Magnetization steps of spins 3/2 on an 11-site fragment of the face-centred cubic lattice

All 11 sites have spin s = 3/2. H = Σ J Sᵢ·Sⱼ over 18 bonds:
J = 1 on 1–3, 1–8, 1–10, 2–4, 2–9, 2–11, 3–5, 3–8, 3–10, 4–6, 4–9, 4–11, 5–10, 6–11, 7–8, 7–9, 8–10, 9–11
Bound the lowest energy E(S) of each total spin. With M the total Sᶻ, which M are provably the ground state's in H − hM?

Bounds on E(S) are rounded outwards (lower ones down, upper ones up), and the largest ε is rounded up. Gaps, steps and percentages come from the printed numbers.

The polarized state has E(33/2) = 18×2.25 = 40.5. A magnon Σ uᵢS⁻ᵢ lowers this by ε if εuᵢ = Σⱼ J sⱼ(uᵢ − uⱼ). Here Σⱼ J sⱼ is 4.5 on {1,2}, 6 on {3,4,8,9,10,11} and 3 on {5,6,7}, which leads to ε(ε − 15/2)²(ε² − (21/2)ε + 18)(ε² − (21/2)ε + 99/4)(ε⁴ − 18ε³ + (207/2)ε² − (1539/8)ε + 81/2) = 0. The largest ε is the top root of ε² − (21/2)ε + 18, just under 8.3424. With each spin split into 2s spins 1/2, magnons are bosons whose hard cores and SᶻSᶻ repulsion (J > 0) only raise the energy, so E(33/2 − k) ≥ 40.5 − 8.3424k, and ε is the saturation field.

For S = 9/2, split H − 2M into solvable pieces, whose minima add up to a lower bound. S(A) sums the spins on the sites A, and a ⊗ b → c gives the sizes of two spins and of their sum. M′ is a piece's own M:
  S₃·S₅ − M′ is least at 3/2 ⊗ 3/2 → 0: −3.75 − 1×0 = −3.75; likewise S₄·S₆, S₅·S₁₀ and S₆·S₁₁
  S₇·S₈ − M′ is least at 3/2 ⊗ 3/2 → 0: −3.75 − 1×0 = −3.75; likewise S₇·S₉
  0.5 S(1,3,8,10)² − M′ is least at spin 0: 0.5×0 − 1×0 = 0; likewise S(2,4,9,11)²
The pieces' fields total 1 on 1, 2; 2×1 = 2 on 3…11. The field missing on single spins costs at most 2×1×(3/2) = 3. Subtract the squares' s(s+1) terms, 15. The sum is −4×3.75 − 2×3.75 − 3 − 15 = −40.5, so at M = S, E(S) ≥ −40.5 + 2S.

A moment bound minimizes ⟨H⟩ requiring only ⟨O†O⟩ ≥ 0 for spin polynomials O of a given degree (at degree 3, scalars and vectors on connected sites), and that S² acts as S(S+1) in the moments used. From degree 2 it also uses two facts about a sector's lowest state: ⟨[H, Sᵢ·Sⱼ×Sₖ]⟩ = 0, and ⟨[O, [H, O]]⟩ ≥ 0 for O = Σ c Sᵢ·Sⱼ. At S = 9/2 the sizes are 21 (<0.1 s), 442 (0.4 s) and 1322 (2 s) moments. Certified bounds on E(S), with the pieces retuned for each S:
S | multiplets | magnons ≥ | pieces ≥ | degree 1 ≥ | degree 2 ≥ | degree 3 ≥ | trial ≤
31/2 | 10 | 32.157 | 31.500 | 18.692 | 31.949 | 32.157 | 32.158
29/2 | 55 | 23.815 | 22.500 | 11.280 | 23.994 | 24.177 | 24.198
27/2 | 220 | 15.472 | 14.500 | 4.413 | 16.618 | 16.833 | 16.930
25/2 | 704 | 7.130 | 6.500 | −1.918 | 9.808 | 10.049 | 10.110
23/2 | 1892 | −1.212 | −0.500 | −7.716 | 3.559 | 3.816 | 3.936
21/2 | 4400 | −9.555 | −7.500 | −12.987 | −2.138 | −1.872 | −1.783
19/2 | 9020 | −17.897 | −12.500 | −17.736 | −7.291 | −7.022 | −6.880
17/2 | 16,500 | −26.240 | −17.500 | −21.966 | −11.908 | −11.640 | −11.530
15/2 | 27,148 | −34.582 | −21.500 | −25.681 | −15.998 | −15.734 | −15.581
13/2 | 40,348 | −42.924 | −25.500 | −28.887 | −19.565 | −19.308 | −19.183
11/2 | 54,220 | −51.267 | −29.500 | −31.587 | −22.612 | −22.364 | −22.210
9/2 | 65,680 | −59.609 | −31.500 | −33.788 | −25.141 | −24.906 | −24.779
7/2 | 71,060 | −67.952 | −33.000 | −35.500 | −27.152 | −26.937 | −26.805
5/2 | 67,232 | −76.294 | −33.000 | −36.735 | −28.642 | −28.460 | −28.362
3/2 | 52,844 | −84.636 | −33.000 | −37.501 | −29.588 | −29.464 | −29.422
1/2 | 29,150 | −92.979 | −33.000 | −37.375 | −29.625 | −29.439 | −29.318

Relative to the spectrum's width, about 40.5 + 29.422 = 69.922, the worst gaps to the trial energies are 91% for magnons (at S = 1/2), 10% for pieces (at S = 11/2), 19% for degree 1 (at S = 31/2), 0.60% for degree 2 (at S = 15/2) and 0.22% for degree 3 (at S = 11/2).

M = S is lowest wherever its trial energy − hS is below the lower bound − hS′ of every other spin S′. That proves these steps below saturation:
  M = 3/2 between h = −29.422 + 29.439 = 0.017 and −28.46 + 29.422 = 0.962
  M = 5/2 between h = −28.362 + 29.464 = 1.102 and −26.937 + 28.362 = 1.425
  M = 7/2 between h = −26.805 + 28.46 = 1.655 and −24.906 + 26.805 = 1.899
  M = 9/2 between h = −24.779 + 26.937 = 2.158 and −22.364 + 24.779 = 2.415
  M = 11/2 between h = −22.21 + 24.906 = 2.696 and −19.308 + 22.21 = 2.902
  M = 13/2 between h = −19.183 + 22.364 = 3.181 and −15.734 + 19.183 = 3.449
  M = 15/2 between h = −15.581 + 19.308 = 3.727 and −11.64 + 15.581 = 3.941
  M = 17/2 between h = −11.53 + 15.734 = 4.204 and −7.022 + 11.53 = 4.508
  M = 19/2 between h = −6.88 + 11.64 = 4.76 and −1.872 + 6.88 = 5.008
  M = 21/2 between h = −1.783 + 7.022 = 5.239 and 3.816 + 1.783 = 5.599
  M = 23/2 between h = 3.936 + 1.872 = 5.808 and 10.049 − 3.936 = 6.113
  M = 25/2 between h = 10.11 − 3.816 = 6.294 and 16.833 − 10.11 = 6.723
  M = 27/2 between h = 16.93 − 10.049 = 6.881 and 24.177 − 16.93 = 7.247
  M = 29/2 between h = 24.198 − 16.833 = 7.365 and 32.157 − 24.198 = 7.959
  M = 31/2 between h = 32.158 − 24.177 = 7.981 and 40.5 − 32.158 = 8.342
The widest of these, at 1/11 of the full M, spans 11% of the saturation field. The table leaves M = 1/2 undecided.